Bottom of the lowest band, from local energies, in a simple cubic lattice with space group P2₁3

A particle in the infinite continuum has H = −∇² + V, where

V = −0.8 C₁ + 5 C₂
C₁ = sin(x + y) + sin(x − y) + cyclic
C₂ = sin x sin y sin z

Lengths are in units of a/2π and energies of (2πħ/a)²/2m, for a cube of side a. Reciprocal vectors G = (h, j, l) have integer entries, and |G|² = h² + j² + l². Bound the least energy E₀, which is measured from V's mean. “+ cyclic” adds the two images, under x → y → z → x, of all the terms before it in its sum.

Bounds are rounded outwards (lower ones down, upper ones up). Percentages come from the printed numbers.

Term by term V ≥ −(0.8×6 + 5×1) = −9.8, and subdividing the cell proves V ≥ v = −5.72. To improve on E₀ ≥ −5.72, write H = (∇ + ∇S)†·(∇ + ∇S) + ε, with S real and periodic. Here ε = V + ∇²S − |∇S|² is the local energy of exp(−S). The first term is nonnegative and annihilates exp(−S), so min ε ≤ E₀ ≤ max ε (Barta).

Build S from C₁ and C₂. Each symmetrized wave C below has −∇²C = tC, so its coefficient in ∇Cᵢ·∇Cⱼ is that in CᵢCⱼ times (tᵢ + tⱼ − t)/2.

wave | t | size at most
C₁ | 2 | 6
C₂ | 3 | 1
C₃ = cos 2x + cos 2y + cos 2z | 4 | 3
C₄ = cos(2x + y) − cos(2x − y) + cyclic | 5 | 6
C₅ = sin 2x cos y sin z + cyclic | 6 | 3
C₆ = cos(2x + 2y) + cos(2x − 2y) + cyclic | 8 | 6
C₇ = cos 2x sin 2y sin z + cyclic | 9 | 3
C₈ = cos 2x cos 2y cos 2z | 12 | 1

C₁² = 3 + 4 C₅ − (1/2) C₆, so |∇C₁|² = 6 − 4 C₅ + C₆
C₁C₂ = −(1/4) C₄ − (1/2) C₇, so ∇C₁·∇C₂ = C₇
C₂² = 1/8 − (1/8) C₃ + (1/16) C₆ − (1/8) C₈, so |∇C₂|² = 3/8 − (1/8) C₃ − (1/16) C₆ + (3/8) C₈

For S = s₁C₁ + s₂C₂, ε has mean −6 s₁² − 0.375 s₂², and its terms include C₁ times −0.8 − 2 s₁ and C₂ times 5 − 3 s₂.

The coefficients −0.4 and 5/3 would make ∇²S cancel V. Tuned for a term-by-term estimate, S = −0.2 C₁ + 0.8 C₂ gives
ε = −0.48 − 0.4 C₁ + 2.6 C₂ + 0.08 C₃ + 0.16 C₅ + 0.32 C₇ − 0.24 C₈.
The waves add up to at most 6.920 in size, so E₀ ≥ −7.40, which is no better than v.

Tuned for the true minimum, S = −0.22 C₁ + 1.1 C₂ gives
ε = −0.74415 − 0.36 C₁ + 1.7 C₂ + 0.15125 C₃ + 0.1936 C₅ + 0.027225 C₆ + 0.484 C₇ − 0.45375 C₈.
At (π/2, π/2, 3π/2), ε ≈ −2.28, and subdivision proves −2.41 ≤ ε ≤ 2.2 everywhere.

Since min ε is concave in S, it can be maximized numerically, and then proved by subdivision. The listed waves join S in order of their terms' sizes in the last ε above. The shortfall is measured from the upper end of −1.679 ≤ E₀ ≤ −1.678, which Ritz's method and a Schur complement give in 605 fully symmetric functions (the ground state is positive, so it has that symmetry).

waves in S | rounded coefficients of C₁, C₂ | E₀ ≥ | relative shortfall | time
C₁ and C₂ | −0.22, 1.1 | −2.394 | 43% | 0.2 s
+ C₅, C₇ | −0.27, 1.2 | −2.269 | 35% | 1.1 s
+ C₃, C₄, C₆, C₈ | −0.26, 1.4 | −1.921 | 14% | 0.5 s
+ 8 more from the previous row's ε | −0.29, 1.5 | −1.835 | 9.4% | 0.95 s

Add one wave to C₁ and C₂ and optimize again. C₃ with a rounded coefficient of 0.037 gives E₀ ≥ −2.315 (removing 11% of the shortfall), C₇ with 0.027 gives −2.315 (11%) and C₈ with −0.029 gives −2.322 (10%). C₄, C₅ and C₆ each remove little or nothing.

Second-order perturbation theory gives −0.8²×3/2 − 5²×(1/8)/3 ≈ −2.002, which is provably too low, by about 19% of |E₀|.